CH₃ torsion in methanesulfenic acid: the A–E splitting

The CH₃ group of methanesulfenic acid (SMILES CSO), with the dihedral C–S–O–H near 90°, turns about its C–S bond. In cm⁻¹, on 2π-periodic functions,

H = −5.78 d²/dφ² + V, V = 770(1 − cos 3φ)/2 − 6(1 − cos 6φ)/2.

V was fitted to MP2/def2-TZVPP energies along a relaxed scan, and F = 5.78 comes from the reduced moment of inertia; the rounded numbers define H.

H mixes the waves exp(imφ) only within a class of m modulo 3. Let E_A and E_E be the lowest levels for m ≡ 0 and m ≡ 1, and bound δ = E_E − E_A. All claims are about this model, not about experiment.

Bounds, including derived ones, are rounded outwards (lower ones down, upper ones up). Widths, ratios and the difference of two Ritz values come from the printed numbers.

With c = cos 3φ, V = 379 − 385c + 6c² ≥ 0. The positive function exp(bc) has local energy Hψ/ψ = V + 52.02(bc − b²(1 − c²)). At b = 1.77 that is 216.0265 − 292.9246c + 168.9735c², least at c = 0.867, so by Barta's inequality both levels are at least 89.07.

In plane waves the diagonal is 5.78m² + 382, and m is coupled to m ± 3 by −192.5 and to m ± 6 by 1.5. For E_E keep the 5 waves m = −5, −2, 1, 4, 7, whose diagonal entries are 526.5, 405.12, 387.78, 474.48, 665.22. The lowest eigenvector of this block is about (0.256, 0.572, 0.652, 0.403, 0.136), and gives E_E ≤ 100.7.

Since V ≥ 0 and E_E ≤ 100.7, on the omitted waves H − E_E is at least the diagonal matrix 5.78m² − 100.7, which is 269.22 at m = −8, 477.3 at m = 10, 598.68 at m = −11 and 876.12 at m = 13, and larger beyond. Eliminating them (a Schur complement) therefore takes at most Σₘ H_am H_mb/(5.78m² − 100.7) from the block, as a matrix in a and b. The corners lose 192.5²/269.22 + 1.5²/598.68 = 137.65 at m = −5 and 192.5²/477.3 + 1.5²/876.12 = 77.640 at m = 7; the off-diagonal entries beside them lose −1.07 and −0.605, and the diagonal loses 0.00836 at m = −2 and 0.00471 at m = 4. With 86.5 subtracted from its diagonal, the lowered block has the positive pivots 302.4, 197.4, 115.4, 71.72, 0.84. So E_E ≥ 86.5.

Keeping more waves of least |m| in each class gives:

waves | E_A | E_E | δ | width/final δ | time
1 | ≤ 382.0 | ≤ 387.8 | no bound | – | 1 ms
3 | [−197, 136] | [−6590, 140] | [−6726, 337] | 1.8×10⁷ | 7 ms
5 | [90.76, 99.38] | [86.5, 100.7] | [−13, 10] | 60000 | 20 ms
7 | [95.32, 95.60] | [95.22, 95.73] | [−0.38, 0.41] | 2100 | 30 ms
9 | [95.4165, 95.4214] | [95.415, 95.426] | [−0.007, 0.010] | 44 | 50 ms
11 | [95.417667, 95.417711] | [95.41803, 95.41816] | [0.00031, 0.00050] | 0.49 | 60 ms
13 | [95.41767506, 95.41767528] | [95.41805917, 95.41805985] | [0.00038389, 0.00038479] | 0.0023 | 90 ms
15 | [95.4176750917, 95.4176750924] | [95.4180592695, 95.4180592718] | [0.0003841771, 0.0003841801] | 7.8×10⁻⁶ | 100 ms

With 1 wave the omitted floor, 52.02 at |m| = 3, is not above the rounded upper bound 382, so E_A has no Schur bound. Barta's bound misses E_A by 6.3, or 16000 times δ, and the Schur bound overtakes it with 5 waves. The two levels' brackets separate with 11 waves. The difference of two Ritz values is no bound: with 9 waves it is 0.0046. For methanesulfenic acid the splitting is 11.517 to 11.518 MHz, 6.65×10⁻⁵ of the free rotor's value 5.78 cm⁻¹.

Changing one thing at a time:

change | waves | E_A | δ | lower end/0.0003841771
CD₃ (F = 3.18) | 19 | [71.386, 71.387] | [1.626×10⁻⁶, 1.627×10⁻⁶] | 0.00423
CT₃ (F = 2.31) | 21 | [61.059, 61.060] | [4.224×10⁻⁸, 4.226×10⁻⁸] | 0.000110
cos 6φ term dropped | 15 | [96.699, 96.700] | [0.000366467, 0.000366474] | 0.954
coefficient 770 lowered to 650 | 15 | [87.188, 87.189] | [0.001175, 0.001176] | 3.06
coefficient 770 raised to 890 | 17 | [103.01, 103.02] | [0.0001352, 0.0001353] | 0.352

Without the term in cos 6φ H is Mathieu's operator with q = 770/52.02 ≈ 14.8020. The deep-well formula 312.12·√(2/π)·q^(3/4)·exp(−4√q) gives 0.0003895, which is 1.06 times the certified 0.000366467.

Gaps and ratios use the printed bounds unless stated. Intermediate decimals and uncertified values are each rounded from full precision. The final splitting is the row with 15 waves.